Ising model on the strained honeycomb lattice, with J₁, J₂, J₃, J₄ and h

The infinite strained honeycomb lattice has sites (0,0), (0,2), repeated with periods (1,3) and (−1,3), with metric R² = 4x² + y². Each site has a spin σ = ±1, and H = Σ J σᵢσⱼ − Σ h σᵢ, counting each pair once, with couplings labelled by symmetry class.

class | R² | example | pairs per site
1 | 4 | (0,0) to (0,2) | 1/2
2 | 5 | (1,−1) to (0,0) | 1
3 | 13 | (0,0) to (1,3) | 2
4 | 16 | (0,0) to (2,0) | 1

Bound the ground-state energy per site, E₀, for (J₁, J₂, J₃, J₄, h) = (2, −2, 1, 2, 4), (4, 1, 1, −1, 5), (5, 2, 1, 1, 10), (4, 3, 1, 2, 9), (4, 3, 2, 1, 1) and (5, 4, 1, 1, 6).

With spatial averages M = ⟨σ⟩ and C = ⟨σᵢσⱼ⟩, the energy per site is E = (1/2)J₁C₁ + J₂C₂ + 2J₃C₃ + J₄C₄ − hM. An inequality that holds in every state of a small cluster can be averaged over all the cluster's symmetry images. That makes it a linear constraint on these moments in any configuration, periodic or not. Below, a, b, c, … are the values on a cluster's sites, in order, and brackets give the classes of their pairs. Each step adds a constraint that the last optimum violates, and minimizes E again. The steps were picked from a wider search, with the final certificate known.

For (2, −2, 1, 2, 4), E = −4M + C₁ − 2C₂ + 2C₃ + 2C₄. Term by term, E ≥ −11 at the moments (M, C₁, C₂, C₃, C₄) = (1, −1, 1, −1, −1).
On the pair a (0,0), b (2,0) [in class 4], L₁ = ⟨(1−a)(1−b)⟩ = 1 − 2M + C₄ ≥ 0. It was −2 at the last optimum; now linear programming gives E ≥ −7 at (1, −1, 1, −1, 1).
On (0,0), (1,3) [in class 3], L₂ = ⟨(1−a)(1−b)⟩ = 1 − 2M + C₃ ≥ 0. It was −2, but (0, −1, 1, −1, −1) still reaches −7.
On the triangle a (1,−1), b (0,0), c (2,0) [ab, ac in class 2; bc in 4], ⟨(b+c−a)²⟩ = 3 − 4C₂ + 2C₄ ≥ 1, as the sum is odd, so L₃ = 1 − 2C₂ + C₄ ≥ 0. It was −2; now E ≥ −5 at (0, −1, 0, −1, −1).
On (0,0), (2,0), (1,3) [ac, bc in 3; ab in 4], (a+b+c)² ≥ 1 gives L₄ = 1 + 2C₃ + C₄ ≥ 0. It was −2; now E ≥ −13/3 at (1/3, −1, 1/3, −1/3, −1/3).
On (0,0), (0,2) [in class 1], L₅ = ⟨(1−a)(1−b)⟩ = 1 − 2M + C₁ ≥ 0. It was −2/3; now E ≥ −11/3 at (1/3, −1/3, 1/3, −1/3, −1/3).
The certificate is E + 11/3 = (1/3)L₁ + (2/3)L₂ + L₃ + (2/3)L₄ + L₅, in which no term is negative. From above, a search of periodic cells suggests σ = −1 only where x + y ≡ 0 mod 3 (6-site cell). Per cell 2 of 3, 2 of 6, 8 of 12 and 4 of 6 pairs are antiparallel, which matches the optimum, so E₀ = −11/3.
Relative to the ordering energy (a uniformly random configuration’s energy minus this one’s), 11/3, the gap went 200%, 91%, 91%, 36%, 18%, 0, and dropping one constraint reopens it to 9.1% (L₁), 36% (L₂), 36% (L₃), 36% (L₄) or 18% (L₅). For general couplings the multipliers are (2J₂ + 4J₄ + h − J₁ − 4J₃)/6 on L₁, (2J₃ + h − J₁ − J₂ − 2J₄)/3 on L₂, −J₂/2 on L₃, (J₁ + J₂ + 4J₃ + 2J₄ − h)/6 on L₄ and J₁/2 on L₅. Varying J₃ alone, the proof holds for 0 ≤ J₃ ≤ 3/2. Below 0 the structure is beaten by σ = +1 everywhere, with moments (1, 1, 1, 1, 1). Above 3/2 it is beaten by σ = −1 only where y ≡ 0, 5 mod 6 (4-site cell), with moments (0, −1, 1, −1, 1).

For (4, 1, 1, −1, 5), E = −5M + 2C₁ + C₂ + 2C₃ − C₄. With L₁ to L₅, E ≥ −6 at (0, −1, −1, −1, 1).
On (1,−1), (0,0), (0,2) [bc in 1; ab in 2; ac in 3], (a+b+c)² ≥ 1 gives L₆ = 1 + C₁ + C₂ + C₃ ≥ 0. It was −2; now E ≥ −9/2 at (1/2, 0, −1, 0, 1).
On (1,−1), (0,0) [in class 2], L₇ = ⟨(1−a)(1−b)⟩ = 1 − 2M + C₂ ≥ 0. It was −1; now E ≥ −13/3 at (1/3, −1/3, −1/3, −1/3, 1).
The certificate is E + 13/3 = (7/6)L₂ + (7/6)L₅ + (5/6)L₆ + (1/6)L₇ + (1 − C₄). Take σ = −1 only where y ≡ 0, 5 mod 9 (6-site cell). Per cell 2 of 3, 4 of 6, 8 of 12 and 0 of 6 pairs are antiparallel, which matches the optimum, so E₀ = −13/3.
Relative to the ordering energy, 13/3, the gap went 38%, 3.8%, 0, and dropping one constraint reopens it to 27% (L₂), 27% (L₅), 38% (L₆) or 3.8% (L₇). The simpler choice of σ = −1 only where y ≡ 0, 5 mod 6 (4-site cell) has moments (0, −1, 1, −1, 1), so the certificate's nonzero term is L₇ = 2, and it lies (1/6)·2 = 1/3 above the lower bound.

For (5, 2, 1, 1, 10), E = −10M + (5/2)C₁ + 2C₂ + 2C₃ + C₄. With L₁ to L₇, E ≥ −35/6 at (1/3, −1/3, −1/3, −1/3, −1/3).
On a (−1,−1), b (1,−1), c (0,0), d (0,2) [cd in 1; ac, bc in 2; ad, bd in 3; ab in 4], ⟨(a+b+c+d−1)²⟩ = 5 − 8M + 2C₁ + 4C₂ + 4C₃ + 2C₄ ≥ 1, so L₈ = 2 − 4M + C₁ + 2C₂ + 2C₃ + C₄ ≥ 0. It was −4/3; now E ≥ −5 at (1/2, 0, 0, 0, 0).
The certificate is E + 5 = (3/8)L₁ + (3/4)L₂ + (15/8)L₅ + (3/4)L₇ + (5/8)L₈. Take σ = −1 only at (0,0), (2,2), with periods (2,6), (−2,6) (8-site cell). Per cell 2 of 4, 4 of 8, 8 of 16 and 4 of 8 pairs are antiparallel, which matches the optimum, so E₀ = −5.
Relative to the ordering energy, 5, the gap went 17%, 0, and dropping one constraint reopens it to 6.0% (L₁), 30% (L₂), 50% (L₅), 30% (L₇) or 17% (L₈). As C₃ = −(1/4)L₁ + (1/2)L₂ − (1/4)L₅ − (1/2)L₇ + (1/4)L₈, any configuration within ε of E₀ has −(2/3)ε ≤ C₃ ≤ (2/3)ε.

For (4, 3, 1, 2, 9), E = −9M + 2C₁ + 3C₂ + 2C₃ + 2C₄. With L₁ to L₈, E ≥ −5 at (0, −1, −1, 1, −1).
On the sites of L₃, (a+b+c)² ≥ 1 gives L₉ = 1 + 2C₂ + C₄ ≥ 0. It was −2; now E ≥ −14/3 at (1/3, −1/3, −1/3, 1/3, −1/3).
The certificate is E + 14/3 = (5/6)L₁ + L₅ + (2/3)L₇ + L₈ + (1/6)L₉. Take σ = −1 only where 3x − y ≡ 0, 1 mod 9 (6-site cell). Per cell 2 of 3, 4 of 6, 4 of 12 and 4 of 6 pairs are antiparallel, which matches the optimum, so E₀ = −14/3.
Relative to the ordering energy, 14/3, the gap went 7.1%, 0, and dropping one constraint reopens it to 18% (L₁), 21% (L₅), 29% (L₇), 29% (L₈) or 7.1% (L₉). For general couplings the multipliers are (4J₄ + h − J₁ − 2J₂ − 2J₃)/6 on L₁, (J₁ − 2J₃)/2 on L₅, (J₂ + h − J₁ − 2J₃ − 2J₄)/3 on L₇, J₃ on L₈ and (J₁ + 2J₂ − 4J₃ + 2J₄ − h)/6 on L₉. Varying h alone, the proof holds for 7 ≤ h ≤ 10. Below 7 the structure is beaten by σ = −1 only where x + y ≡ 0 mod 4 (4-site cell), with moments (0, −1, 0, 0, −1). Above 10 it is beaten by σ = −1 only at (0,0), (2,2), with periods (2,6), (−2,6) (8-site cell), with moments (1/2, 0, 0, 0, 0).

For (4, 3, 2, 1, 1), E = −M + 2C₁ + 3C₂ + 4C₃ + C₄. With L₁ to L₉, E ≥ −4 at (0, 1, −1, −1, 1).
The certificate is E + 4 = (3/4)L₄ + (7/4)L₆ + (1/4)L₈ + (3/4)(1 + C₂) + (1/4)(1 + C₃). Take σ = −1 only where x ≡ 0 mod 2 (4-site cell). Per cell 0 of 2, 4 of 4, 8 of 8 and 0 of 4 pairs are antiparallel, which matches the optimum, so E₀ = −4.
Relative to the ordering energy, 4, dropping one constraint reopens the gap to 19% (L₄) or 88% (L₆). Dropping just L₈ costs nothing. As C₁ = 1 + L₆ − (1 + C₂) − (1 + C₃), and C₁ ≤ 1 always, any configuration within ε of E₀ has 1 − 4ε ≤ C₁ ≤ 1.

For (5, 4, 1, 1, 6), E = −6M + (5/2)C₁ + 4C₂ + 2C₃ + C₄. With L₁ to L₉, E ≥ −9/2 at (1/5, −3/5, −3/5, 1/5, 1/5).
On a (0,−4), b (−1,−3), c (1,−3), d (−1,−1), e (1,−1), f (−2,0), g (0,0), k (2,0), l (0,2), m (−1,3), o (1,3), add these lines, whose means follow the arrows:
  −(f + k + m + o) − 2(a + l) − 3(b + c) − 4(d + e) − 6g → −28M
  5(bd + ce) + 2gl → 12C₁
  4(dg + eg) + 3(df + ek + lm + lo) + 2(ab + ac) → 24C₂
  3(bg + cg) + 2(ad + ae + bf + ck) + gm + go − 2(fm + ko) → 12C₃
  2(de + mo) + fg + gk → 6C₄
  2ag − (dm + eo) → 0, in a further class 4′, with R² = 16
  be + cd − (fl + kl) → 0, in a further class 5, with R² = 20
Over 2¹¹ states the least sum is −22, so L₁₀ = 11 − 14M + 6C₁ + 12C₂ + 6C₃ + 3C₄ ≥ 0. It was −4/5; now E ≥ −17/4 at (1/4, −1/2, −1/2, 0, 1/2).
The certificate is E + 17/4 = (9/16)L₅ + (1/8)L₇ + (1/16)L₈ + (5/16)L₁₀. Take σ = −1 only where 6x + y ≡ 0, 3, 11, 14, 15, 23 mod 24 (16-site cell). Per cell 6 of 8, 12 of 16, 16 of 32 and 4 of 16 pairs are antiparallel, which matches the optimum, so E₀ = −17/4.
Relative to the ordering energy, 17/4, the gap went 5.9%, 0, and dropping one constraint reopens it to 11% (L₅), 5.9% (L₇), 1.2% (L₈) or 5.9% (L₁₀). The simpler choice of σ = −1 only where 3x + 2y ≡ 0, 3, 6, 13, 15 mod 21 (14-site cell) has moments (2/7, −3/7, −3/7, 1/7, 1/7), so the certificate's nonzero term is L₁₀ = 4/7, and it lies (5/16)·(4/7) = 5/28 above the lower bound.

The searches whose results were kept took 1 s.